Temple and Lehmann bounds for a Coulomb potential with a Gaussian core in the d wave

In the continuum in three dimensions, H = −½∇² + V(r) in atomic units, with V(r) = −1/r + 0.5e^(−r²). Bound the lowest level E with ℓ = 2, using N-term polynomials in r times r³ e^(−0.35r) or in r² times r³ e^(−0.015r²) as reduced radial functions. Errors are relative to the binding energy.

Bounds are rounded outwards (lower ones down, upper ones up). Errors and the gap come from the printed numbers.

Temple's bound, E ≥ ⟨H⟩ − σ²/(ρ − ⟨H⟩) with σ² = ⟨H²⟩ − ⟨H⟩², follows from (H − E)(H − ρ) ≥ 0. It needs a ρ above ⟨H⟩ and no higher than the rest of this sector's spectrum. Interval arithmetic shows V ≥ −1/r. That Coulomb potential, a constant plus ½[−b/r] with b = 2, adds ½[−b²/(2n + 6)²] to that constant for n nodes. It therefore has its second level at ½[−(2/8)²] ≈ −0.03125, so take ρ = −0.03125. For reference, node counting gives −0.055534916 < E < −0.055534915. The tables give the N-term Ritz upper bound, that state's variance and Temple bound, and Lehmann's lower bound. Brackets give errors from the middle of the node count's interval.

For u = r³ e^(−0.35r), Hu/u = 0.05/r − 0.06125 + 0.5e^(−r²). ⟨1/r⟩ = 7/60 ≈ 0.116666667 and ⟨e^(−r²)⟩ ≈ 0.0000568578359, so ⟨H⟩ ≈ −0.0553882377. The square is 0.0025/r² − 0.006125/r + 0.0037515625 + 0.05e^(−r²)/r − 0.06125e^(−r²) + 0.25e^(−2r²), so ⟨H²⟩ ≈ 0.000040833333 − 0.000714583333 + 0.003751562500 + 0.000001890876 − 0.000003482542 + 0.000001768609 ≈ 0.0030779894 and σ² ≈ 0.000010133. Temple subtracts 0.000010133/0.024138 ≈ 0.0004198.
With u normalized and ru added, the matrices of 1, H and H² are S ≈ [[1, 10], [10, 114.286]], H ≈ [[−0.0553882, −0.562453], [−0.562453, −5.99992]] and G ≈ [[0.00307799, 0.0312264], [0.0312264, 0.333109]]. From the unrounded entries, Ritz's equation is λ² + 0.0756655695λ + 0.00111798352 ≈ 0. Lehmann's bound, the best Temple bound in the span, is the root below ρ of det(G − ρH − λ(H − ρS)), here λ² + 0.00968208758λ − 0.00255091788 ≈ 0.
N | Ritz | its σ² | its Temple bound | Lehmann
1 | −0.055388 (0.26%) | 0.0000101 | −0.05581 (0.50%) | −0.05581 (0.50%)
2 | −0.05553408 (0.0015%) | 1.13×10⁻⁶ | −0.055581 (0.083%) | −0.055580 (0.081%)
3 | −0.05553433 (0.0011%) | 1.22×10⁻⁶ | −0.055585 (0.090%) | −0.055578 (0.078%)
4 | −0.05553442 (0.00089%) | 1.11×10⁻⁶ | −0.055581 (0.083%) | −0.055565 (0.054%)
6 | −0.05553457 (0.00062%) | 8.35×10⁻⁷ | −0.055569 (0.061%) | −0.055546 (0.020%)
8 | −0.05553471 (0.00037%) | 5.26×10⁻⁷ | −0.055557 (0.040%) | −0.0555427 (0.014%)
At N = 8 (2.4 s), the Ritz state's innermost 1% of probability carries 98% of σ², and its outermost 1% carries under 1%.

For u = r³ e^(−0.015r²), Hu/u = −1/r + 0.105 − 0.00045r² + 0.5e^(−r²). ⟨1/r⟩ = 8√3/(75√π) ≈ 0.1042352, ⟨r²⟩ = 350/3 ≈ 116.6667 and ⟨e^(−r²)⟩ = 27√309/112550881 ≈ 4.216908×10⁻⁶, so ⟨H⟩ ≈ −0.0517331. The square is 1/r² − 0.21/r + 0.011025 + 0.0009r − 0.0000945r² + 0.0000002025r⁴ − e^(−r²)/r + 0.105e^(−r²) − 0.00045r²e^(−r²) + 0.25e^(−2r²), so ⟨H²⟩ ≈ 0.0120000 − 0.0218894 + 0.0110250 + 0.0093812 − 0.0110250 + 0.0035438 − 0.0000026 + 0.0000004 − 6×10⁻⁹ + 0.0000001 ≈ 0.0030335 and σ² ≈ 0.0003572. Temple subtracts 0.0003572/0.02048 ≈ 0.01744.
Adding r²u gives S ≈ [[1, 116.667], [116.667, 17500]], H ≈ [[−0.0517331, −6.04851], [−6.04851, −762.719]] and G ≈ [[0.00303348, 0.343286], [0.343286, 42.947]]. From the unrounded entries, Ritz's equation is λ² + 0.0660160λ + 0.000738854 ≈ 0. Lehmann's is λ² + 0.0325771λ − 0.00242598 ≈ 0.
N | Ritz | its σ² | its Temple bound | Lehmann
1 | −0.0517 (6.9%) | 0.000357 | −0.0692 (25%) | −0.0692 (25%)
2 | −0.0517 (6.9%) | 0.000355 | −0.0691 (24%) | −0.0682 (23%)
3 | −0.0544 (2.0%) | 0.000211 | −0.0636 (15%) | −0.0606 (9.1%)
4 | −0.0545 (1.9%) | 0.000208 | −0.0635 (14%) | −0.0604 (8.8%)
6 | −0.05511 (0.77%) | 0.000141 | −0.0611 (10%) | −0.0582 (4.8%)
8 | −0.05532 (0.39%) | 0.000100 | −0.0595 (7.1%) | −0.0571 (2.8%)
At N = 8 (90 ms), the Ritz state's innermost 1% of probability carries 66% of σ², and its outermost 1% carries 3%.

With ρ = −0.03125, the tables give at best −0.0555427 ≤ E ≤ −0.05553471, a gap of 0.014%.